Two electrons in an elliptic quantum dot

Two electrons in a trap with frequencies 1 and 1.8 have the relative Hamiltonian H = p² + ¼[x² + 3.24y²] + λ/r on ℝ², in oscillator units, with λ = 14. E₁ ≤ E₂ ≤ … are its triplet levels that are even in x and odd in y.

Bounds, including ρ, are rounded outwards (lower ones down, upper ones up). Gaps come from the printed numbers.

At λ = 0, the levels (i + ½) + 1.8(j + ½), with i even and j odd, begin with 3.2 at (0, 1), 5.2 at (2, 1), 6.8 at (0, 3), 7.2 at (4, 1), 8.8 at (2, 3), 9.2 at (6, 1), 10.4 at (0, 5), 10.8 at (4, 3), 11.2 at (8, 1) and 12.4 at (2, 5). The tangent 14/r ≥ 21/3.06 − 7r²/3.06³ takes 0.97722 off each squared trap frequency, leaving modes 0.1509 and 1.5043. So E₁ ≥ 9.194 from 6.8627 + 0.5 × 0.1509 + 1.5 × 1.5043 and E₂ ≥ 9.496 from 6.8627 + 2.5 × 0.1509 + 1.5 × 1.5043.

Trial functions are rᵏ sin lθ exp(−0.325r²), with θ the angle from the x axis and |l| ≤ k ≤ D. H sends rᵏ to (l² − k²)rᵏ⁻² + λrᵏ⁻¹ + (1.3k + 1.3)rᵏ + (0.3875 − 0.56 cos²θ)rᵏ⁺², and between l = 1, 3 and 5, cos²θ has diagonal 1/4, 1/2, 1/2 and couplings 1/4 and 1/4.

Levels rise with λ, and if Eₙ₊₁ ≥ ρ, a state with mean η < ρ and variance σ² proves Eₙ ≥ η − σ²/(ρ − η). So start from E₁₀ ≥ 12.4, and raise λ while the Ritz value of E₉ (D = 28) stays under that.
λ | Ritz values just below η | η − σ²/(ρ − η) | from here on
3.25 | 10.10, 10.41, 11.85, 12.13 | 12.3466 − (2.7×10⁻⁹)/(12.4 − 12.3466) | E₉ ≥ 12.346
3.5 | 8.91, 10.19, 10.51, 11.94 | 12.2342 − (7.7×10⁻¹⁰)/(12.346 − 12.2342) | E₈ ≥ 12.234
4.25 | 8.80, 9.30, 10.47, 10.80 | 12.1851 − (1.8×10⁻¹¹)/(12.234 − 12.1851) | E₇ ≥ 12.185
7.5 | 8.67, 10.00, 10.81, 11.58 | 12.1099 − (2.3×10⁻¹⁰)/(12.185 − 12.1099) | E₆ ≥ 12.109
9 | 8.15, 9.32, 10.54, 11.42 | 12.0733 − (1.4×10⁻¹⁰)/(12.109 − 12.0733) | E₅ ≥ 12.073
10.5 | 8.73, 9.95, 11.08 | 11.9945 − (1.3×10⁻¹¹)/(12.073 − 11.9945) | E₄ ≥ 11.994
12.75 | 9.54, 10.85 | 11.8864 − (2.1×10⁻¹¹)/(11.994 − 11.8864) | E₃ ≥ 11.886

At λ = 14, take ρ = 11.886. On the lowest two Ritz vectors, each negative eigenvalue μ of H − ρ against (H − ρ)² gives one of Lehmann's lower bounds ρ + 1/μ, from E₂ down. E₁'s gap is relative to its Coulomb shift 6.77.
D | functions | E₂ | E₁ | σ² for E₁ | gap | time
4 | 6 | [10.09, 12.19] | ≤ 10.390 | 0.93 | – | 5 ms
6 | 12 | [10.22, 11.62] | [8.55, 10.06] | 0.34 | 22% | 7 ms
8 | 20 | [10.77, 11.40] | [9.914, 9.982] | 0.075 | 1.0% | 10 ms
12 | 42 | [11.302, 11.323] | [9.96962, 9.97014] | 0.00097 | 0.0077% | 20 ms
16 | 72 | [11.32158, 11.32176] | [9.9700545, 9.9700570] | 4.7×10⁻⁶ | 3.7×10⁻⁵% | 40 ms
24 | 156 | [11.321751169, 11.321751173] | [9.970056698, 9.970056699] | 2.9×10⁻¹¹ | 1.5×10⁻⁸% | 0.10 s
Neither 5.2 nor 9.496 could have served as Temple's ρ for E₁. E₁'s trial state has weights 0.3119, 0.5268, 0.1410, 0.0185, 0.0016, 0.0001 in l = 1, 3, 5, 7, 9, 11, and under 0.0001 in each other l.